A two-dimensional donor in a disc with a magnetic field: Temple and Lehmann bounds

In effective atomic units, H = ½(−i∇ + A)² − 2/r acts in the 2D continuum region r < 1, with ψ = 0 at r = 1. The vector potential A_φ = 4r describes a uniform field B = 8. States go as e^(imφ). Enclose E, the lowest level with m = 0. Levels are counted within that sector.

Bounds, including intermediate ones, are rounded outwards (lower ones down, upper ones up). Gaps and percentages come from the printed numbers.

If E < ρ ≤ E₂, the second level, then (H − E)(H − ρ) ≥ 0. That gives Temple's E ≥ ⟨H⟩ − variance/(ρ − ⟨H⟩) whenever ⟨H⟩ < ρ. Here ½(m/r + A_φ)² = 8r². The term 8r² is at least 0. Removing the wall at r = 1 lowers every level, to the Coulomb level n = 3/2, so E₂ ≥ −2²/(2·1.5²) ≥ −0.8889. A share 0.72 of the kinetic energy holds −2/r above its level n = 1/2, −8/0.72. The other 0.28 sees the empty cavity, whose second level exceeds 15.23, so E₂ ≥ 0.28·15.23 − 8/0.72 ≥ −6.847. Rounding down, take ρ = −1.

Put r = x and write the radial function as f(x). On 0 < x < 1,
  Hf = [−x f″ − f′ − (4 − 16x³)f]/(2x).
The measure is x dx, and f needs f(1) = 0. In two dimensions ⟨H²⟩ diverges without the cusp f′(0) = −4f(0), so that is imposed too. The first three basis functions are
  f₁ = 1 − 4x + 3x²,  Hf₁ = 2 − 6x + 8x² − 32x³ + 24x⁴
  f₂ = x² − x³,  Hf₂ = −2 + (5/2)x + 2x² + 8x⁴ − 8x⁵
  f₃ = x³ − x⁴,  Hf₃ = −(9/2)x + 6x² + 2x³ + 8x⁵ − 8x⁶
i, j | ⟨fᵢ, fⱼ⟩ | ⟨fᵢ, Hfⱼ⟩ | ⟨Hfᵢ, Hfⱼ⟩
1, 1 | 1/30 | 71/210 | 193/35
1, 2 | −1/84 | −31/210 | −36143/13860
2, 2 | 1/168 | 67/1260 | 77041/55440
1, 3 | −1/120 | −1/9 | −36461/13860
2, 3 | 1/252 | 31/693 | 345533/240240
3, 3 | 1/360 | 79/1980 | 18387/11440

Alone, f₁ has ⟨H⟩ = 71/7 ≈ 10.1, which isn't below −1, so it gives no lower bound.
The 2×2 secular equation 30ε² − 143ε − 2018 = 0 has roots −6.1575 and 10.925 (rounded up), so E ≤ −6.1575. Lehmann's vector, which maximizes the Temple bound, is near
  f = 3f₁ + 7f₂ = 3 − 12x + 16x² − 7x³,
  Hf = −8 − ½x + 38x² − 96x³ + 128x⁴ − 56x⁵,
with ⟨H⟩ = −1390/231 ≈ −6.02 and variance 53.20. Subtracting 53.20/5.02 ≈ 10.6 gives E ≥ −16.7.
The 3×3 secular equation ε³ − 41.9896ε² + 11.0054ε + 2702.86 ≈ 0 has roots −7.2947, 9.2567 and 40.028 (rounded up), so E ≤ −7.2947. Lehmann's vector is near
  f = 10f₁ + 36f₂ − 15f₃ = 10 − 40x + 66x² − 51x³ + 15x⁴,
  Hf = −52 + (195/2)x + 62x² − 350x³ + 528x⁴ − 408x⁵ + 120x⁶,
with ⟨H⟩ = −88362/12155 ≈ −7.270 and variance 2.125. Subtracting 2.125/6.27 ≈ 0.339 gives E ≥ −7.609.

More polynomials close the gap, which is given relative to Δ = E₂ − E ≈ 16.5:
functions | Ritz upper | Temple with Ritz's vector | Lehmann lower | gap/Δ | seconds
1 | 10.2 | no bound | no bound | – | 0.001
2 | −6.1 | −18.5 | −16.1 | 0.61 | 0.003
3 | −7.29 | −7.75 | −7.59 | 0.018 | 0.004
4 | −7.319 | −7.340 | −7.333 | 8.5e-4 | 0.005
6 | −7.320238 | −7.320290 | −7.320268 | 1.8e-6 | 0.008
8 | −7.320238980 | −7.320239025 | −7.320239004 | 1.5e-9 | 0.01

The lower bound that each floor gives, with three functions (the last is min Hψ/ψ for a polynomial with one node):
floor | ρ | Lehmann
free atom | −0.8889 | −7.577
shared kinetic energy | −6.847 | −11.652
local energy | 9.1 | −7.340
At ρ = −1, raising the lower bound from −7.59 to −7.320239004 closes 90% of the 3-function gap.

Local-energy bounds on the lowest level at five values of m:
m | lower | upper
1 | 9.298 | 9.299
0 | −7.321 | −7.320
−1 | 1.298 | 1.299
−2 | 4.740 | 4.741
−3 | 8.767 | 8.768
So E lies below every level of m = 1, −1, −2 and −3.